An off-centre donor in a parabolic well and a parallel magnetic field

The confinement has ω_x = 0.5, and B = 0.25 lies along z. In effective atomic units and without spin, H = ½(p + A)² + 0.125(x − 1)² − 1/r, with A = (0, 0.25x, 0). Enclose E, the lowest level with even parity under z → −z, in the 3D continuum.

Bounds, including intermediate ones, are rounded outwards (lower ones down, upper ones up). Gaps and percentages come from the printed numbers.

Expanded, H = H₀ − 1/r with H₀ = ½p² + (5/32)x² − 0.25x + 0.25x p_y + 0.125. Its normal modes have Ω⁴ − 0.3125Ω² = 0, or Ω = 0 and 0.5590, and motion along z is free. So its spectrum in the sector starts at E₀ ≈ 0.2795.

By the diamagnetic inequality, 0.47(p + A)² − 1/r ≥ −0.5/0.94. The rest of H is at least 0.0616, so E ≥ −0.4704. Giving 0.325p² to the attraction puts its level n = 1 at −0.5/0.65. Then H₀ − 0.325p² has Ω⁴ − (7/64)Ω² = 0, or Ω = 0 and 0.3307; and a classical minimum of −13/120, so it's at least 0.0570. Together, E ≥ −0.7123. From above, the trial function e^(−λr) with nℓ, m = 1s, 0 has ⟨H⟩ = 0.5λ² − λ + 0.125 + (5/32)/λ², and λ = 1.2 gives E ≤ −0.2464.

To prove E ≥ ε, show that H − ε has no negative eigenvalue. For a share t of the kinetic energy, write H − ε = [t(p² + λ²)/2 − 1/r] + W. The bracket is diagonal in the Sturmians, which are Coulomb functions with the common exponent λ and ⟨1/r⟩ = 1. Its entries are tλn − 1, with n = radial nodes + ℓ + 1, so only the first few are negative. If W ≥ 0, then W ≥ WP(PWP)⁻¹PW for any projector P (Aronszajn), and with P on a few Sturmians that leaves a finite matrix. For one function φ, with w = ⟨s, Wφ⟩ on each Sturmian s, the determinant changes sign, so that one negative eigenvalue is lifted, if ⟨φ, Wφ⟩ + Σw²/(tλn − 1) < 0. Sturmians left out of a table have w = 0.

Take t = 0.48, λ = 1.5 and ε = −0.376. Then H₀ − 0.24p² has Ω⁴ − 0.1625Ω² = 0, or Ω = 0 and 0.4031; and a classical minimum of −0.0375, so it's at least 0.16405. That is at least ε + tλ²/2 = 0.164, so W ≥ 0. For the single Sturmian φ with nℓ, m = 1s, 0,
  Wφ = [0.78/r − 0.624 + (5/32)x² − 0.25x + 0.25x p_y]φ.
The table has each operator's element between s and φ at λ = 1. By scaling, w is their sum with the weights −0.624/1.5 = −0.416, 0.15625/1.5³ ≈ 0.046296, −0.25/1.5² ≈ −0.11111 and 0.25/1.5 ≈ 0.16667, plus 0.78 for s = φ.
s (nℓ, m) | overlap | x² | x | x p_y | w | tλn − 1 | w²/(tλn − 1)
1s, 0 | 1 | 1 | 0 | 0 | 0.4103 | −0.28 | −0.6012
2s, 0 | −√2/2 | −3√2/2 | 0 | 0 | 0.1959 | 0.44 | 0.08722
2p, 1 | 0 | 0 | −1 | 0 | 0.1111 | 0.44 | 0.02805
2p, −1 | 0 | 0 | 1 | 0 | −0.1111 | 0.44 | 0.02805
3s, 0 | 0 | √3 | 0 | 0 | 0.08019 | 1.16 | 0.005543
3p, 1 | 0 | 0 | 1/2 | 0 | −0.05556 | 1.16 | 0.0027
3p, −1 | 0 | 0 | −1/2 | 0 | 0.05556 | 1.16 | 0.0027
3d, 2 | 0 | 3/2 | 0 | 1/2 | 0.1528 | 1.16 | 0.02013
3d, 0 | 0 | −√6/2 | 0 | 0 | −0.05670 | 1.16 | 0.0028
3d, −2 | 0 | 3/2 | 0 | −1/2 | −0.01389 | 1.16 | 1.7e-4
4s, 0 | 0 | −1/2 | 0 | 0 | −0.02315 | 1.88 | 2.9e-4
4d, 2 | 0 | −√6/4 | 0 | 0 | −0.02835 | 1.88 | 4.3e-4
4d, 0 | 0 | 1/2 | 0 | 0 | 0.02315 | 1.88 | 2.9e-4
4d, −2 | 0 | −√6/4 | 0 | 0 | −0.02835 | 1.88 | 4.3e-4
The last column and ⟨φ, Wφ⟩ = 0.4103 add up to −0.012 < 0. That lifts the bracket's only negative entry, so E ≥ −0.376.

Now P takes all Sturmians with n ≤ N. The upper bound is Rayleigh–Ritz's in the same shells, with its own λ, and both are checked in interval arithmetic.
N | functions | λ | t | lower | upper | gap/binding | seconds, given λ
1 | 1 | 1.4 | 0.52 | −0.369 | −0.246 | 0.21 | 0.01
2 | 4 | 1.3 | 0.55 | −0.344 | −0.293 | 0.085 | 0.02
3 | 10 | 1.5 | 0.44 | −0.3275 | −0.3123 | 0.025 | 0.01
5 | 35 | 1.5 | 0.44 | −0.3208 | −0.31887 | 0.0032 | 0.02
7 | 84 | 1.5 | 0.44 | −0.31981 | −0.319573 | 4.0e-4 | 0.04
10 | 220 | 2 | 0.27 | −0.3196692 | −0.3196572 | 2.0e-5 | 0.2
14 | 560 | 2.5 | 0.18 | −0.31966103 | −0.31966056 | 7.8e-7 | 1
With E₀ ≈ 0.279508497, the binding energy obeys 0.59916905 ≤ E₀ − E ≤ 0.59916953, and relative gaps use its lower end. The earlier lower bounds fall short of the best upper one by 25% (diamagnetic inequality), 66% (shared kinetic energy) and 9.4% (one-function projection).

Perturbation theory from −1/2 adds 9/32 at first order, and −0.08748 (ℓ = 0), −9/64 (ℓ = 1) and −149/1536 (ℓ = 2) at second order. Its total, −0.544, is below the best lower bound by 37% of the binding energy.

Keeping only the lowest angular momenta, at N = 10 and the same λ, with t searched afresh:
max ℓ | its weight in ψ at N = 14 (uncertified) | lower | upper
0 | 0.9292 | −0.382 | −0.255
1 | 0.0543 | −0.342 | −0.300
2 | 0.0142 | −0.3250 | −0.3156
3 | 0.0017 | −0.3213 | −0.3183
4 | 5.4e-4 | −0.32030 | −0.31926

The best Ritz function's moments (uncertified), with the first trial's in brackets, are ⟨1/r⟩ ≈ 1.05 (1.20), ⟨x²⟩ ≈ 0.772 (0.694), ⟨y²⟩ ≈ 0.896 (0.694), ⟨z²⟩ ≈ 0.929 (0.694), ⟨x⟩ ≈ 0.368 (0) and ⟨L_z⟩ ≈ −0.00992 (0).

Varying a factor on the confining frequencies:
factor | E₀ | binding at least | at most
0.3 | 0.1458 | 0.61090 | 0.61096
0.7 | 0.2151 | 0.60764 | 0.60765
1 | 0.2795 | 0.59916 | 0.59917
1.4 | 0.3717 | 0.58265 | 0.58268

The sector's lowest level of H + gx is concave in g, and its slope is the mean ⟨x⟩. So the chords between lower bounds at ±g and E ≤ −0.31966056 enclose that mean.
g | lower at g | lower at −g | mean ≥ | ≤
0.07 | −0.29810458 | −0.35017991 | 0.30 | 0.44
0.007 | −0.31712907 | −0.32228200 | 0.361 | 0.375
0.0008 | −0.31936719 | −0.31995602 | 0.3667 | 0.3694